The hyperfine ground state of a donor with 67 nuclei

A spin 1/2, S₁, has H = Σ A S₁·I (model values, MHz) with 1 × ²⁰⁹Bi (I = 9/2, A = 24), 6 × ²⁹Si (I = 1/2, A = 20), 12 × ²⁹Si (I = 1/2, A = 15), 24 × ²⁹Si (I = 1/2, A = 12) and 24 × ²⁹Si (I = 1/2, A = 1). Bound the lowest energy E₀.

Bounds are rounded outwards (lower ones down, upper ones up), term by term in the sums for δ. Errors come from the printed bounds.

E₀ is at least the sum of the minima of H's parts, and for spins a ≤ b a dot product lies between −a(b+1) and ab. Nucleus by nucleus, E₀ ≥ −24×(1/2)×(9/2 + 1) − 6×20×(1/2)×(1/2 + 1) − 12×15×(1/2)×(1/2 + 1) − 24×12×(1/2)×(1/2 + 1) − 24×1×(1/2)×(1/2 + 1) = −525.

Call the groups' total spins S₂ to S₆. A star of bonds has no sign problem, so by Perron–Frobenius the ground state has each at its largest size, K = 9/2 for S₂, 6×1/2 = 3 for S₃, 12×1/2 = 6 for S₄, 24×1/2 = 12 for S₅ and 24×1/2 = 12 for S₆. Lieb–Mattis gives its total spin, S = |9/2 + 3 + 6 + 12 + 12 − 1/2| = 37. The collinear state gives E₀ ≤ −(1/2)×(24×9/2 + 20×3 + 15×6 + 12×12 + 1×12) = −207, and group by group E₀ ≥ −24×(1/2)×(9/2 + 1) − 20×(1/2)×(3 + 1) − 15×(1/2)×(6 + 1) − 12×(1/2)×(12 + 1) − 1×(1/2)×(12 + 1) = −243.

Slice the couplings into nested layers, each with one coupling to a sum of spins S(…):
  4 S₁·S₂ ≥ −4×(1/2)×(9/2 + 1) = −11
  5 S₁·S(2,3) ≥ −5×(1/2)×(15/2 + 1) = −21.25
  3 S₁·S(2,3,4) ≥ −3×(1/2)×(27/2 + 1) = −21.75
  11 S₁·S(2,3,4,5) ≥ −11×(1/2)×(51/2 + 1) = −145.75
  S₁·S(2…6) ≥ −1×(1/2)×(75/2 + 1) = −19.25
So E₀ ≥ −219.

For spin 1/2 and A > 0 the ground state has every group up and the central spin down, mixed with single flip-flops. Its energy is −ΣAK/2 − δ, where the secular equation reads δ = Σ A²K/(2ΣAK + 2δ − A). Here 2ΣAK = 828 and A²K = 24²×9/2 = 2592, 20²×3 = 1200, 15²×6 = 1350, 12²×12 = 1728, 1²×12 = 12. The right side falls with δ, so upper and lower bounds alternate, starting from half the largest A:
  δ ≤ 12 gives δ ≥ 2592/828 + 1200/832 + 1350/837 + 1728/840 + 12/851 ≥ 3.13 + 1.442 + 1.612 + 2.057 + 0.014 = 8.255
  δ ≥ 8.255 gives δ ≤ 2592/820.51 + 1200/824.51 + 1350/829.51 + 1728/832.51 + 12/843.51 ≤ 3.16 + 1.456 + 1.628 + 2.076 + 0.015 = 8.335
So E₀ ≥ −(828/4 + 8.335) = −215.335, and E₀ ≤ −215.255.

From above, couple spins of sizes a and b to c (a ⊗ b → c), step by step. In a coupled state Sᵢ acts as gᵢS(X) (projection theorem), with g = 1 at first. Joining X to Y adds the energy G times the product S(X)·S(Y), where G = Σ A gᵢgⱼ over the bonds between them:
  Align S(2,3,4,5) to 51/2: g = 2/17 for spin 3, 3/17 for spin 9/2, 4/17 for spin 6 and 8/17 for spin 12.
  S₁ with S(2,3,4,5), 1/2 ⊗ 51/2 → 25: product (650 − 0.75 − 675.75)/2 = −13.25, G = 24×(3/17) + 20×(2/17) + 15×(4/17) + 12×(8/17) = 268/17, energy −3551/17; g scales by (0.75 − 13.25)/650 = −1/52 and 53/52.
  S(1…5) with S₆, 25 ⊗ 12 → 37: product (1406 − 650 − 156)/2 = 300, G = 1×(−1/52) = −1/52, energy −75/13.
So E₀ ≤ −3551/17 − 75/13 < −214.65, with S = 37.

Diagonalizing 6 states certifies −215.3303 ≤ E₀ ≤ −215.3302 MHz. Measured from the upper end, and relative to the 8.3302 that it gains below the collinear state, the errors are 3717% for nuclei, 332% for groups, 44% for layers, 0.058% for δ's lower bound on E₀ and 8.2% for the coupled state. At total Sᶻ = 37, ⟨Sᶻ⟩ ≈ −0.480 for S₁, 4.492 for S₂, 2.997 for S₃, 5.996 for S₄, 11.995 for S₅ and 12.000 for S₆.